Sum-rule bounds on the π polarizability of CH₂CHCHCHCHCHCHNH

C₇H₉N is the planar all-trans zigzag CH₂–CH–CH–CH–CH–CH–CH–NH, numbered 1 to 8 in that order. Its chain bonds lie in the yz plane at ±30° to +y, with the even atoms towards +z, and all its angles are 120°, with the zigzag continued by the H on N8. It has C1–C2 = 1.35, C2–C3 = 1.45, C3–C4 = 1.36, C4–C5 = 1.45, C5–C6 = 1.36, C6–C7 = 1.46, C7–N8 = 1.28, C–H = 1.09 and N–H = 1.01 Å. Ĥ is the Coulomb Hamiltonian of 8 π electrons (50 more are frozen) in 8 orbitals: π₁² π₂² π₃² π₄² of Hartree–Fock (RHF) in cc-pVDZ, and the 4 virtual π combinations closest to the STO-3G space. Its rounded integrals define a finite-basis problem, not the continuum one. Energies are in Eh, with totals counted from E(RHF) = −324.718 Eh. The Fock levels are π₁ −0.488 (19% each on C6 and C7), π₂ −0.451 (20% each on C3 and N8), π₃ −0.381, π₄ −0.286 (21% on C6), π₅ 0.145 (19% on C3), π₆ 0.257, π₇ 0.355 and π₈ 0.417. Percentages are uncertified weights of orbitals on atoms and, below, of vectors in excitations i → a of the RHF determinant (only the largest are listed).

ψ is the lowest of 1764 ¹A′ states (in Cs). An excited state n, at ω above it, has strength s = |⟨n|Y|ψ⟩|², where Y sums the electrons' coordinates. Bound α_yy = 2Σs/ω, and likewise α_zz, in atomic units, from the sums m_k = Σsωᵏ, which are expectation values in ψ, and a sharp floor under ω. Bounds are rounded outwards. Widths are taken from the printed bounds; other table entries, intermediate steps and diagnostics use unrounded values.

Y takes ψ into 1763 excited ¹A′ states, as 76% π₄ → π₅ and 8.7% π₃ → π₆. The lowest (24% π₄² → π₅²) has ω ≥ Δ = 0.268. Both ψ and Δ come from an untimed diagonalization, and are then verified. The sums are m₀ = 10.4373, m₁ = 3.58500, m₂ = 1.27707 and m₃ = 0.484320. Putting every ω at Δ gives Unsöld's α_yy ≤ 2m₀/Δ = 20.875/0.268 ≈ 77.9. The mean is a₁ = m₁/m₀ = 0.34348, so by convexity α_yy ≥ 20.875/0.34348 ≈ 60.7. With the variance b₁² = m₂/m₀ − a₁² ≈ 0.00438, the worst case is a 2×2 matrix with elements a₁, b₁ and a* that has one level at Δ. That needs a* = 0.268 + 0.00438/(0.34348 − 0.268) ≈ 0.3260, so α_yy ≤ 20.875/(0.34348 − 0.00438/0.3260) ≈ 63.3. From m₃ the true element is a₂ ≈ 0.6560, and 20.875/(0.34348 − 0.00438/0.6560) ≈ 61.97 is a lower bound again. In general the sums through m_2k fix k Lanczos steps, and α_yy = 2m₀/(a₁ − b₁²/(a₂ − b₂²/…)). As the derivatives of 1/ω alternate in sign, this is too low when cut off after a_k (Gauss), and too high when closed by the a* that puts a pole at Δ (Radau):
k | a_k | b_k | a* | α_yy ≥ | ≤ | width/middle
1 | 0.3435 | 0.06617 | 0.3260 | 60.7 | 63.3 | 4.2%
2 | 0.6560 | 0.2469 | 0.4527 | 61.97 | 62.30 | 0.53%
3 | 1.036 | 0.3255 | 0.4498 | 62.099 | 62.141 | 0.068%
4 | 1.199 | 0.4123 | 0.4948 | 62.1123 | 62.1182 | 0.0095%

The 4 steps take 10 ms. At k = 2, Gauss puts the rounded strengths 10.02 at 0.330 and 0.41 at 0.669, and Radau 2.26 at 0.268, 8.05 at 0.357 and 0.13 at 0.828. The uncertified spectrum's main lines are 8.99 at 0.324 (85% π₄ → π₅), 0.314 at 0.333 (25% π₁ → π₅) and 0.636 at 0.477 (30% π₄ → π₇). Radau's pole at Δ gives 27% of its bound, but the real level only 0.12% of α_yy. The upper side has 57% of the unrounded slack. The oscillator strengths sum to 2m₁ = 7.17, against 8 active electrons.

Z takes ψ into 1763 excited ¹A′ states, as 27% π₁ → π₈, 21% π₂ → π₇ and 17% π₃ → π₆. The lowest (24% π₄² → π₅²) has ω ≥ Δ = 0.268. Here m₀ = 2.185, so α_zz ≤ 4.369/0.268 ≈ 16.4, and then:
k | a_k | b_k | a* | α_zz ≥ | ≤ | width/middle
1 | 0.5474 | 0.1304 | 0.3289 | 7.98 | 8.82 | 10%
2 | 0.5221 | 0.2155 | 0.5082 | 8.48 | 8.61 | 1.5%
3 | 0.9499 | 0.3757 | 0.5876 | 8.542 | 8.565 | 0.27%

By each table's last row, the difference α_yy − α_zz lies in [53.5473, 53.5762], and its sign is settled at k = 1. At a frequency ν < 0.268, 2/ω becomes 1/(ω − ν) + 1/(ω + ν). At k = 4, the ν² coefficient of α_yy lies in [569.47, 570.45], and α_yy(ν) in:
ν | k = 1 | k = 2 | k = 4
0.08 | [64.2, 67.8] | [65.78, 66.35] | [65.989, 66.004]
0.16 | [77.6, 87.6] | [80.7, 83.1] | [81.30, 81.41]
0.24 | [118, 217] | [130, 168] | [133.9, 137.3]

Changing C3–C4 from 1.36 Å, with new orbitals:
C3–C4 | Δ | m₀ | a₁ | b₁ | α_yy at k = 1 | at k = 4
1.20 Å | 0.307 | 9.657 | 0.3659 | 0.0657 | [52.7, 54.5] | [53.8276, 53.8321]
1.50 Å | 0.236 | 10.99 | 0.3299 | 0.0707 | [66.6, 70.4] | [68.4595, 68.4692]
1.60 Å | 0.218 | 11.28 | 0.3235 | 0.0741 | [69.7, 74.5] | [72.020, 72.036]

So α_yy rises at each step from 1.20 Å to 1.60 Å.